The critical coupling of a finite-range well in two dimensions

(a) A particle in two dimensions has H = p² − λv, with ħ = 1, v = r² for r < 1 and v = 0 beyond. Enclose the coupling λ₁ above which it has a negative level with angular momentum ℓ = 2.
(b) As in (a), with ℓ = 3.

Bounds are rounded outwards (lower ones down, upper ones up), and β is rounded up. Gaps and percentages come from the rounded numbers as printed.

(a) Writing ψ = r²e^(2iθ)f(r) makes f a radial function in 6 dimensions, with ∇²f = f″ + 5f′/r and weight r⁵. At zero energy f ∝ 1/r⁴ outside, so f′(1) = −4f(1). Let G invert f ↦ −∇²f; here Grⁿ = ((n + 6)/4 − rⁿ⁺²)/((n + 2)(n + 6)). Then 1/λ₁ is the top eigenvalue of the positive Birman–Schwinger operator K = Gv. The trace of K is (Gv)(0) = 1/16, so λ₁ ≥ 16.

For f > 0 and g = Kf, −∇²g = vf, so Barta's inequality and the Rayleigh quotient of g give inf f/g ≤ λ₁ ≤ ∫vfg/∫vg². Integrals use ∫rⁿ = 1/(n + 6) with the weight.

With f = 1, vf = r² and g = (1/32)h, where h = 2 − r⁴.
  (2 − r⁴)(f/g − 16) = 16r⁴ ≥ 0
  ∫vfh = 1/4 − 1/12 = 1/6
  ∫vh² = 1/2 − 1/3 + 1/16 = 11/48
So λ₁ ≥ 16 and λ₁ ≤ 32·(1/6)/(11/48) = 256/11 < 23.27273.

With f = 2 − r⁴, vf = 2r² − r⁶ and g = (1/96)h, where h = 9 − 6r⁴ + r⁸.
  (3 − r⁴)²(f/g − 64/3) = 32r⁴ − 64r⁸/3 = r⁴(1 − r²)(64/3 + 64r²/3) + 32r⁴/3 ≥ 0
  ∫vfh = 9/4 − 7/4 + 1/2 − 1/20 = 19/20
  ∫vh² = 81/8 − 9 + 27/8 − 3/5 + 1/24 = 473/120
So λ₁ ≥ 64/3 > 21.33333 and λ₁ ≤ 96·(19/20)/(473/120) = 10944/473 < 23.13743.

With f = 9 − 6r⁴ + r⁸, vf = 9r² − 6r⁶ + r¹⁰ and g = (1/192)h, where h = 76 − 54r⁴ + 12r⁸ − r¹².
  (76 − 54r⁴ + 12r⁸ − r¹²)(f/g − 432/19) = 1440r⁴/19 − 1536r⁸/19 + 432r¹²/19 = r⁴(1 − r²)[r²(1 − r²)(864/19 + 432r²/19) + 240r²/19 + 1104/19] + 336r⁴/19 ≥ 0
  ∫vfh = 171/2 − 157/2 + 127/4 − 27/4 + 3/4 − 1/28 = 229/7
  ∫vh² = 722 − 684 + 1185/4 − 362/5 + 21/2 − 6/7 + 1/32 = 304107/1120
So λ₁ ≥ 432/19 > 22.73684 and λ₁ ≤ 192·(229/7)/(304107/1120) < 23.13292.

By the trace, K's other eigenvalues are at most 1/16 − 101369/2344960 ≤ 0.02 = β. This f has ∫vf² = 81/8 − 9 + 27/8 − 3/5 + 1/24 = 473/120, and Temple's inequality for K gives λ₁ ≥ (∫vfg − β∫vf²)/(∫vg² − β∫vfg) = (229/1344 − 0.02·(473/120))/(101369/13762560 − 0.02·(229/1344)) > 23.13229.

So 23.13229 ≤ λ₁ ≤ 23.13292, a gap of 0.0027% of λ₁ itself. Numerically (uncertified) λ₁ ≈ 23.132744. On the same scale the lower bounds 16.00000, 16.00000, 21.33333, 22.73684 and 23.13229 miss it by 31%, 31%, 7.8%, 1.7% and 0.0020%, and the upper bounds 23.27273, 23.13743 and 23.13292 by 0.61%, 0.020% and 0.00076%.

(b) Writing ψ = r³e^(3iθ)f(r) makes f a radial function in 8 dimensions, with ∇²f = f″ + 7f′/r and weight r⁷. At zero energy f ∝ 1/r⁶ outside, so f′(1) = −6f(1). Let G invert f ↦ −∇²f; here Grⁿ = ((n + 8)/6 − rⁿ⁺²)/((n + 2)(n + 8)). The trace of K is (Gv)(0) = 1/24, so λ₁ ≥ 24.

Integrals use ∫rⁿ = 1/(n + 8) with the weight.

With f = 1, vf = r² and g = (1/120)h, where h = 5 − 3r⁴.
  (5 − 3r⁴)(f/g − 24) = 72r⁴ ≥ 0
  ∫vfh = 1/2 − 3/14 = 2/7
  ∫vh² = 5/2 − 15/7 + 1/2 = 6/7
So λ₁ ≥ 24 and λ₁ ≤ 120·(2/7)/(6/7) = 40.

With f = 5 − 3r⁴, vf = 5r² − 3r⁶ and g = (1/336)h, where h = 49 − 42r⁴ + 9r⁸.
  (7 − 3r⁴)²(f/g − 240/7) = 432r⁴ − 2160r⁸/7 = r⁴(1 − r²)(2160/7 + 2160r²/7) + 864r⁴/7 ≥ 0
  ∫vfh = 49/2 − 51/2 + 19/2 − 27/22 = 80/11
  ∫vh² = 2401/10 − 294 + 147 − 378/11 + 81/26 = 44224/715
So λ₁ ≥ 240/7 > 34.2857 and λ₁ ≤ 336·(80/11)/(44224/715) = 27300/691 < 39.5080.

With f = 49 − 42r⁴ + 9r⁸, vf = 49r² − 42r⁶ + 9r¹⁰ and g = (1/120)h, where h = 155 − 147r⁴ + 45r⁸ − 5r¹².
  (155 − 147r⁴ + 45r⁸ − 5r¹²)(f/g − 379/10) = 11/2 + 5313r⁴/10 − 1251r⁸/2 + 379r¹²/2 = r⁴(1 − r²)[r²(1 − r²)(379 + 379r²/2) + 57r² + 436] + 953r⁴/10 + 11/2 ≥ 0
  ∫vfh = 1519/2 − 1959/2 + 543 − 1729/11 + 615/26 − 3/2 = 26880/143
  ∫vh² = 4805/2 − 3255 + 3951/2 − 7390/11 + 3495/26 − 15 + 25/34 = 1388928/2431
So λ₁ ≥ 379/10 = 37.9 and λ₁ ≤ 120·(26880/143)/(1388928/2431) = 142800/3617 < 39.4803.

By the trace, K's other eigenvalues are at most 1/24 − 3617/142800 ≤ 0.017 = β. This f has ∫vf² = 2401/10 − 294 + 147 − 378/11 + 81/26 = 44224/715, and Temple's inequality for K gives λ₁ ≥ (∫vfg − β∫vf²)/(∫vg² − β∫vfg) = (224/143 − 0.017·(44224/715))/(7234/182325 − 0.017·(224/143)) > 39.4690.

So 39.4690 ≤ λ₁ ≤ 39.4803, a gap of 0.029% of λ₁ itself. Numerically (uncertified) λ₁ ≈ 39.47842. On the same scale the lower bounds 24.0000, 24.0000, 34.2857, 37.9000 and 39.4690 miss it by 39%, 39%, 13%, 4.0% and 0.024%, and the upper bounds 40.0000, 39.5080 and 39.4803 by 1.3%, 0.075% and 0.0048%.